Ten bosons on Haldane's sphere at 2l = 8 with V₀ repulsion

N = 10 bosons share the 9 orbitals of one Landau level on a sphere, a finite shell with l = 4. That is the value 2l = N − 2 of the Moore–Read ν = 1 state. With n_m the number of pairs of angular momentum 2l − m (m even), and Haldane's pseudopotentials V_m as coefficients,
H = n₀.
Bound the ground-state energy E.

Bounds are rounded outwards (lower ones down, upper ones up), and the certificate's constant down. Gaps come from the printed numbers, and the shares of the excess are rounded to sum to 100%.

The 5 numbers n_m ≥ 0 sum to 45. Spread evenly over the pair states they give 17.00, the mean energy of all 43,758 states. The occupations 200060002 of the L_z orbitals give E ≤ 9.56. An unrestricted condensate (60 ms) gives E ≤ 11.31. The best vector in 1,514 occupation states (30 ms) gives E ≤ 6.42. Gaps to the best upper bound are given as shares of the 10.58 gained below that mean.

Minimizing ⟨H⟩ over mean n_m, under conditions that every state obeys, bounds E from below. The rank-k density multipole has the square G_k = 10 + 2 Σ R_k(m) n_m ≥ 0, where the 6j symbol in R_k(m) = 9(−1)^m{4 4 8−m; 4 4 k} makes it a polynomial in x = (8 − m)(9 − m)/40 − 1: R₁ = x, R₂ = (120 x² + 3 x − 40)/77.
The G_k with k ≤ 1 leave the bound at the trivial 0.
With G₁ and G₂ alone, the minimum 3.64 has n₀ = 295/81, n₂ = 860/27 and n₈ = 770/81, where R₂ ≈ 0.509, −0.514, 1.000 and G₁ = G₂ = 0. Dually, with rounded multipliers, every V_m ≥ 0.2098 + 0.6852 R₁ + 0.4753 R₂, and Σ R_k n_m ≥ −5, so E ≥ 45·0.2098 − 5·1.1605 ≥ 3.63.
With G₁, …, G₃ alone, the minimum 5.00 has n₀ ≈ 5.008, n₂ ≈ 27.37, n₄ ≈ 1.00 and n₆ ≈ 11.62, where R₃ ≈ 0.255, −0.155, 0.474, −0.217 and G₁ = G₂ = G₃ = 0. Dually, again with rounded multipliers, every V_m ≥ 0.2509 + 0.5632 R₁ + 0.4786 R₂ + 0.2154 R₃, so E ≥ 45·0.2509 − 5·1.2572 ≥ 5.00.
Each row gives the bound, and the multipole that its minimum violates most, both from unrounded n_m.
conditions | E ≥ | gap | worst multipole | time
G_k, k ≤ 1 | 0.00 | 61% | G₂ = −27 | <1 ms
G_k, k ≤ 2 | 3.64 | 26% | G₃ = −17 | <1 ms
G_k, k ≤ 3 | 5.00 | 13% | all ≥ 0 | <1 ms

A rounded certificate for the full linear program subtracts
0.282 G₁ + 0.239 G₂ + 0.108 G₃
from H, leaving the constant −6.2900 and pair energies ≥ 0.2504. So E ≥ 45·0.2504 − 6.2900 ≥ 4.97. The best trial state's excess of 1.45 over that sits, by unrounded values, in G₃ (64%), G₂ (31%) and n₈ (4%), with the other 1% in smaller terms. The unrounded certificate, which isn't printed, proves the stronger 5.00.

In all, 5.00 ≤ E ≤ 6.42, with the lower bound from the unrounded certificate.

The mean n_m at each optimum, and the structure factor from all the unrounded n_m (uncertified):
m | x | spread evenly | linear program | best trial
0 | 0.80 | 17.00 | 5.01 | 6.41
2 | 0.05 | 13.00 | 27.37 | 22.32
4 | −0.50 | 9.00 | 1.00 | 7.83
6 | −0.85 | 5.00 | 11.62 | 7.34
8 | −1.00 | 1.00 | 0 | 1.09
G_k/10 for k = 1, …, 8, linear program: 0, 0, 0, 2.68, 4.28, 1.03, 1.96, 2.23.
Best trial: 0.00, 0.19, 0.84, 2.37, 2.88, 1.97, 2.01, 2.14.

With the same H and other fluxes:
2l | E ≥ | E ≤
6 | 8.57 | 9.64
7 | 6.41 | 8.44
8 | 5.00 | 6.42
9 | 3.77 | 5.65
The cusp E(7) + E(9) − 2E(8) lies between −2.66 and 4.09, which leaves its sign open.